Slowest relaxation of partner exchange among dimers of three kinds of atom

N particles react by
A + C ⇌ 2B, k = 2 forward, 12 back
A + E ⇌ B + D, k = 6 forward, 4 back
A + F ⇌ 2D, k = 9 forward, 2 back
B + E ⇌ C + D, k = 9 forward, 1 back
B + F ⇌ D + E, k = 6 forward, 2 back
C + F ⇌ 2E, k = 1 forward, 3 back
at rates k·nn′/N, or k·n(n − 1)/N for like reactants. Bound the master equation's least nonzero decay rate Δ, over all compositions, as N → ∞.

All bounds are rounded outwards (lower ones down, upper ones up). The percentage width comes from the printed bounds.

Write dp/dt = −Hp/N. Detailed balance holds at A:B:C:D:E:F = 2:1:3:3:1:1, so H is similar to a sum of positive terms hᵢⱼ, one for each pair of particles. It conserves n(B) + 2n(C) + n(E) and n(B) + 2n(C) − n(D) − 2n(F). Two particles: H = [[2,−24], [−2,24]] on AC,BB; H = [[6,−4], [−6,4]] on AE,BD; H = [[9,−4], [−9,4]] on AF,DD; H = [[9,−1], [−9,1]] on BE,CD; H = [[6,−2], [−6,2]] on BF,DE; H = [[1,−6], [−1,6]] on CF,EE; and H = 0 on any other pair. So a pair term has norm 26.

Upper bounds. The fractions obey a′ = −2ac − 6ae − 9af + 12b² + 4bd + 2d², b′ = 4ac + 6ae − 24b² − 4bd − 9be − 6bf + cd + 2de, c′ = −2ac + 12b² + 9be − cd − cf + 3e², d′ = 6ae + 18af − 4bd + 9be + 6bf − cd − 4d² − 2de, e′ = −6ae + 4bd − 9be + 6bf + cd + 2cf − 2de − 6e², f′ = −9af − 6bf − cf + 2d² + 2de + 3e². Near an equilibrium, linear observables are eigenfunctions up to an error of order 1/√N, so each nonzero eigenvalue x of the linearized dynamics is at least Δ. Among the species present, its matrix is minus the Jacobian. For absent species it is instead minus the rate matrix of one such particle in that background, which counts as lost when a reaction leaves two of them. A search for equilibria with low x gave these examples. By composition A:B:C:D:E:F,
0:0:1:0:0:0 has [[2,0,0,0,0,0], [0,0,0,0,0,0], [0,0,0,0,0,0], [0,0,0,1,0,0], [0,0,0,0,0,0], [0,0,0,0,0,1]], x³(x − 1)²(x − 2) = 0, so Δ ≤ 1.
0:0:0:0:0:1 has [[9,0,0,0,0,0], [0,6,0,0,0,0], [0,0,1,0,0,0], [0,0,0,0,0,0], [0,0,0,0,0,0], [0,0,0,0,0,0]], x³(x − 1)(x − 6)(x − 9) = 0, so Δ ≤ 1.
1:3:54:0:0:0 has [[108,−72,2,0,0,0], [−216,144,−4,0,0,0], [108,−72,2,0,0,0], [0,0,0,66,−33,0], [0,0,0,−66,33,0], [0,0,0,0,0,81]]/58, x³(58x − 81)(58x − 99)(29x − 127) = 0, so Δ ≤ 81/58.
1:0:0:9:0:18 has [[162,0,0,−36,0,9], [0,144,0,0,−24,0], [0,0,29,0,0,0], [−324,0,0,72,0,−18], [0,−144,0,0,24,0], [162,0,0,−36,0,9]]/28, x³(28x − 29)(x − 6)(28x − 243) = 0, so Δ ≤ 29/28.
0:0:108:0:6:1 has [[261,0,0,0,0,0], [0,60,0,−120,0,0], [0,0,1,0,−36,108], [0,−60,0,120,0,0], [0,0,−2,0,72,−216], [0,0,1,0,−36,108]]/115, x³(23x − 36)(115x − 181)(115x − 261) = 0, so Δ ≤ 36/23.
96:4:1:864:24:1728 has [[15698,−3552,192,−3472,576,864], [−148,14232,−1248,−33,−2268,24], [2,−312,2784,1,−180,1], [−31248,−7128,864,6977,1116,−1752], [144,−13608,−4320,31,2628,−26], [15552,10368,1728,−3504,−1872,889]]/2717, so Δ ≤ 1.170.

Lower bounds. H² sums products of pair terms that coincide (≥ 0), share one particle (T) or are disjoint (R ≥ 0). If T + tR ≥ κH for n particles and some fixed t, averaging over the n-subsets of N particles gives T + tR(n − 3)/(N − 3) ≥ κH(N − 2)/(n − 2). For large N the left side is at most H², so Δ ≥ κ/(n − 2). For n = 3, κ is the least generalized eigenvalue away from the zero mode. On the worst classes of connected states on which H acts, leaving out repeated spectra:
AAC,ABB: H = [[4,−24], [−4,24]], T = [[8,−48], [−8,48]], κ = 2
AAE,ABD: H = [[12,−4], [−12,4]], T = [[72,−24], [−72,24]], κ = 6
AAF,ADD: H = [[18,−4], [−18,4]], T = [[162,−36], [−162,36]], κ = 9
ABE,ACD,BBD: H = [[15,−1,−8], [−9,3,−24], [−6,−2,32]], T = [[132,8,−272], [72,4,−144], [−204,−12,416]], 3κ² − 50κ − 4 = 0, κ = (25 − 7√13)/3
ABF,ADE,BDD: H = [[15,−2,−4], [−6,8,−8], [−9,−6,12]], T = [[108,−6,−40], [−18,48,−56], [−90,−42,96]], κ² − 14κ + 47 = 0, κ = 7 − √2
ACE,BBE,BCD: H = [[8,−24,−4], [−2,42,−1], [−6,−18,5]], T = [[24,−504,12], [−42,1026,−29], [18,−522,17]], κ² − 25κ + 12 = 0, κ = (25 − √577)/2
ACF,AEE,BBF,BDE,CDD: H = [[12,−6,−24,0,−4], [−1,18,0,−4,0], [−2,0,36,−2,0], [0,−12,−12,15,−2], [−9,0,0,−9,6]], T = [[58,−138,−528,108,−20], [−23,216,72,−92,12], [−44,36,648,−86,12], [54,−276,−516,169,−22], [−45,162,324,−99,18]], 13κ⁴ − 455κ³ + 4033κ² − 5215κ + 1092 = 0, κ = 0.2602
ADF,DDD: H = [[9,−12], [−9,12]], T = [[72,−96], [−72,96]], κ = 8
AEF,BDF,DDE: H = [[15,−4,−4], [−6,10,−4], [−9,−6,8]], T = [[108,−36,−24], [−54,60,−16], [−54,−24,40]], 7κ² − 86κ + 252 = 0, κ = (43 − √85)/7
BCE,CCD: H = [[9,−2], [−9,2]], T = [[9,−2], [−9,2]], κ = 1
BCF,BEE,CDE: H = [[7,−6,−2], [−1,24,−1], [−6,−18,3]], T = [[12,−108,2], [−18,378,−15], [6,−270,13]], 9κ² − 151κ + 144 = 0, κ = 1.015
BEF,CDF,DEE: H = [[15,−1,−4], [−9,2,−6], [−6,−1,10]], T = [[120,−3,−62], [−27,2,6], [−93,1,56]], 7κ² − 72κ + 53 = 0, κ = (36 − 5√37)/7
CEF,EEE: H = [[1,−18], [−1,18]], T = [[12,−216], [−12,216]], κ = 12
That proves nothing.
For n = 4, t = 1, κ is the least generalized eigenvalue away from the zero mode. On the worst classes of connected states on which H acts, leaving out repeated spectra:
AACF,AAEE,ABBF,ABDE,ACDD,BBDD: H = [[23,−6,−24,0,−4,0], [−1,30,0,−4,0,0], [−4,0,45,−2,0,−4], [0,−24,−12,21,−2,−16], [−18,0,0,−9,8,−24], [0,0,−9,−6,−2,44]], T + R = [[358,−276,−1008,108,−72,192], [−46,720,72,−164,12,64], [−168,72,1344,−92,28,−272], [108,−984,−552,469,−6,−784], [−324,324,756,−27,78,−480], [72,144,−612,−294,−40,1280]], κ = 0.7256
ABEF,ACDF,ADEE,BBDF,BDDE,CDDD: H = [[30,−1,−4,−8,−4,0], [−9,13,−6,−24,0,−12], [−6,−1,22,0,−8,0], [−6,−2,0,44,−4,0], [−9,0,−12,−12,25,−3], [0,−9,0,0,−9,15]], T + R = [[702,−13,−122,−440,−104,24], [−117,154,−132,−672,288,−180], [−183,−22,416,168,−272,36], [−330,−56,84,1280,−220,36], [−234,72,−408,−660,578,−90], [162,−135,162,324,−270,174]], κ = 0.9338
So Δ ≥ 0.362.

Lower bounds on Δ as n grows. Knabe's version uses only the n-particle gap ε and the pair term's norm, and the other columns are κ/(n − 2):
n | largest matrix | gap ε of H ≥ | Knabe (ε − 26)/(n − 2) | t = 0 | t = 1 | t = 100 | seconds
3 | 5 | 8 | none | fails (≈ −0.080) | fails (≈ −0.080) | fails (≈ −0.080) | 0.05
4 | 6 | 9 | none | 0.346 | 0.362 | 0.413 | 0.2
5 | 9 | 10 | none | 0.526 | 0.550 | 0.610 | 0.4
7 | 18 | 12 | none | 0.704 | 0.735 | 0.796 | 0.8
10 | 40 | 15 | none | 0.825 | 0.858 | 0.908 | 2

So 0.908 ≤ Δ ≤ 1, a width of 9.2% of the upper bound. A worst state (uncertified) at n = 10, t = 100 has mean composition 16:3:5:46:7:23%, against 0:0:0:0:0:100% for the nearest tied best equilibrium above.